Exactly solvable pieces for the spin-1 Heisenberg model on the trellis lattice, J = (1, 1, 1)

Spins 1 sit on the infinite trellis lattice (3³.4²). Its 2D cell has two sites (A1, A2), and A1(1,0) is A1 shifted by (1,0) cells. Each cell's five bonds form three symmetry classes:
class 1, J₁ = 1: A1–A1(1,0), A2–A2(1,0) (making chains)
class 2, J₂ = 1: A1–A2, A1–A2(1,0) (making chains)
class 3, J₃ = 1: A1–A2(0,1) (making dimers)
H = Σ J Sᵢ·Sⱼ counts each bond once, with ħ = 1. Bound the ground-state energy per site, e.

Decimal bounds are rounded outwards (lower ones down, upper ones up). Gaps and percentages come from the printed numbers.

Let cₖ be the mean of ⟨S·S⟩ over class k. The classes have 1, 1 and 1/2 bonds per site, so e = c₁ + c₂ + (1/2)c₃. An operator inequality on a small piece, averaged over its symmetry copies, constrains c₁, c₂ and c₃ in any state. Minimizing e under such constraints gives a lower bound. A piece's sites are numbered as listed, and a sum of spins shares its letter with its quantum number.

Single bonds allow −2 ≤ c₁, c₂, c₃ ≤ 1, so e ≥ −5, with the optimum c = (−2, −2, −2).

Stars.
(a) On the five-arm star {A1, A2, A1(1,0), A1(−1,0), A2(1,0), A2(0,1)}, K = S₂+…+S₆ and T = S₁+K give S₁·K = (1/2)T(T+1) − (1/2)K(K+1) − 1, with minimum −6 at (K, T) = (5, 4) (next −5 at (4, 3), then −4 at (3, 2)). Its bonds 1–3, 1–4 (class 1), 1–2, 1–5 (class 2) and 1–6 (class 3) give 2c₁ + 2c₂ + c₃ ≥ −6, which the last optimum's −10 violates.
By (a), e = (1/2)(2c₁ + 2c₂ + c₃) ≥ −3, now at c = (−1, −1, −2).

Simplices.
(b) On the triangle {A1, A2, A2(1,0)}, T = S₁+S₂+S₃ gives S₁·S₂ + S₁·S₃ + S₂·S₃ = (1/2)T(T+1) − 3, with minimum −3 at T = 0 (next −2 at 1, then 0 at 2). Its bonds 2–3 (class 1) and 1–2, 1–3 (class 2) give c₁ + 2c₂ ≥ −3, which the last optimum's −3 just meets.
They gain nothing, as c = (−1, −1, −2) still satisfies the one inequality kept for these pieces.

Complete multipartite pieces.
(c) On the square {A1, A2, A1(−1,0), A2(1,0)} (opposite corners first), K = S₁+S₂, L = S₃+S₄ and T = K+L give K·L = (1/2)T(T+1) − (1/2)L(L+1) − (1/2)K(K+1), with minimum −6 at (K, L, T) = (2, 2, 0) (next −5 at (2, 2, 1)). Its bonds 1–3, 2–4 (class 1) and 1–4, 2–3 (class 2) give 2c₁ + 2c₂ ≥ −6, which the last optimum's −4 satisfies.
They gain nothing, as c = (−1, −1, −2) still satisfies both inequalities kept for these pieces. The other is 2c₁ + 2c₃ ≥ −6, from equal weights on the square {A1, A2(1,1), A1(1,0), A2(0,1)} (opposite corners first).

Pieces with weighted inner bonds.
(d) On the 5-site piece {A1, A1(1,0), A2(0,1), A2, A1(−1,0)}, K = S₄+S₅, L = S₂+S₃+K and T = S₁+L give 2S₁·L + S₄·S₅ = T(T+1) − L(L+1) + (1/2)K(K+1) − 4, with minimum −9 at (K, L, T) = (1, 3, 2) and (2, 4, 3) (next −8 at (0, 2, 1)). Its bonds 1–2, 1–5 (class 1), 1–4, 4–5 (class 2) and 1–3 (class 3), counted with their weights, give 4c₁ + 3c₂ + 2c₃ ≥ −9, which the last optimum's −11 violates.
(e) On the 6-site piece {A1, A2(0,1), A2, A1(−1,0), A1(1,0), A2(1,0)}, K = S₃+S₄, L = S₅+S₆, M = S₂+K+L and T = S₁+M give 2S₁·M + S₅·S₆ + S₃·S₄ = T(T+1) − M(M+1) + (1/2)L(L+1) + (1/2)K(K+1) − 6, with minimum −10 at (K, L, M, T) = (1, 1, 3, 2), (1, 2, 4, 3) and (2, 2, 5, 4) (next −9 at (0, 1, 2, 1) and (0, 2, 3, 2)), up to swapping like groups of sites. Its bonds 1–4, 1–5 (class 1), 1–3, 1–6, 3–4, 5–6 (class 2) and 1–2 (class 3), counted with their weights, give 4c₁ + 6c₂ + 2c₃ ≥ −10, which the last optimum's −14 violates.
By (d) and (e), e = (1/6)(4c₁ + 3c₂ + 2c₃) + (1/12)(4c₁ + 6c₂ + 2c₃) ≥ −3/2 − 5/6 = −7/3, now at c = (−1, −1/3, −2).

Trial states give upper bounds.
Point the spins in a plane, with A1 at 0°, A2 at 105°, and turn them by 150° and 75° per cell along the two axes. Then c₁ = cos 150°, c₂ = cos 105° and c₃ = cos 180°, so e ≤ −1.6248.
Put A2 down and A1 up, reversing with each step along the first axis. Then 2 of 2, 1 of 2 and 1 of 1 bonds are antiparallel, so c = (−1, 0, −1) and e ≤ −3/2 = −1.5.
On each antiparallel bond, with i up and j down, now apply exp(−2iθ SˣᵢSʸⱼ), and write s = sin θ, u = cos θ. These gates commute, and a partner of spin S shortens a site's mean spin by u^(2S). Summing 2S over a site's partners gives m = 8. With g = uᵐ⁻¹, a gated bond's ⟨S·S⟩ is multiplied by gᵢgⱼ + s(gᵢ + gⱼ), and any other's by u^(2S) for each partner that its ends don't share:
  c₁ = −u¹⁴ − 2su⁷
  c₂ = (1/2)u⁸ − (1/2)u¹⁴ − su⁷
  c₃ = −u¹⁴ − 2su⁷
At s = 0.15, c ≈ (−1.12977, −0.10839, −1.12977) and e ≤ −1.8030.
Or isolate the square {A1, A2(1,1), A1(1,0), A2(0,1)}, repeated by (2,0) and (1,−1). Rotation-averaged ground states make all other bonds vanish. On {A1, A2(1,1), A1(1,0), A2(0,1)}, the levels are those of (c). So e ≤ (−6)/4 = −3/2 = −1.5.

Each row keeps the pieces above it, except in the last column. Gaps run from the exact fractions above to the −1.8030 of the gated state, relative to its magnitude.
pieces added | inequalities kept for these pieces (the strongest for each left side) | e ≥ | gap | e ≥ from these and single bonds
single bonds | 6 | −5.0000 | 177% | −5.0000
stars | 13 | −3.0000 | 66% | −3.0000
simplices | 1 | −3.0000 | 66% | −3.5000
complete multipartite pieces | 2 | −3.0000 | 66% | −4.0000
pieces with weighted inner bonds | 54 | −2.3334 | 29% | −2.3334
The last column also rests on:
  for simplices, e = (1/2)c₁ + (1/2)c₃ + (1/2)(c₁ + 2c₂) ≥ −1 − 1 − 3/2 = −7/2
  for complete multipartite pieces, e = (1/2)c₃ + (1/2)(2c₁ + 2c₂) ≥ −1 − 3 = −4
Of the inequalities kept in all rows together, 64 aren't printed above, as no bound in the table needs them.

So −2.3334 ≤ e ≤ −1.8030. The gated state leaves slack 1.8962 in (d) and 2.5710 in (e). Multiplied by 1/6 and 1/12, that is 60% and 40% of the gap of 0.5304. With e ≤ −1.8030, single bonds and the lettered inequalities force c₁ ≤ 0.591; c₂ ≥ −1.394.

Varying J₂ alone also uses:
  2c₁ + c₃ ≥ −4, from equal weights on the three-arm star {A1, A1(1,0), A1(−1,0), A2(0,1)}
  2c₁ + 4c₂ + c₃ ≥ −6, from weights 1 (1–2, 1–3, 1–4, 1–5, 1–6, 3–4, 5–6) on the 6-site piece {A1, A2(0,1), A2, A1(−1,0), A1(1,0), A2(1,0)}
The bound is then a broken line:
J₂ | optimal c | e ≥
0 to 3/2 | (−4/3, −1/3, −4/3) | −2 − (1/3)J₂
3/2 to 2 | (−1/3, −1, −4/3) | −1 − J₂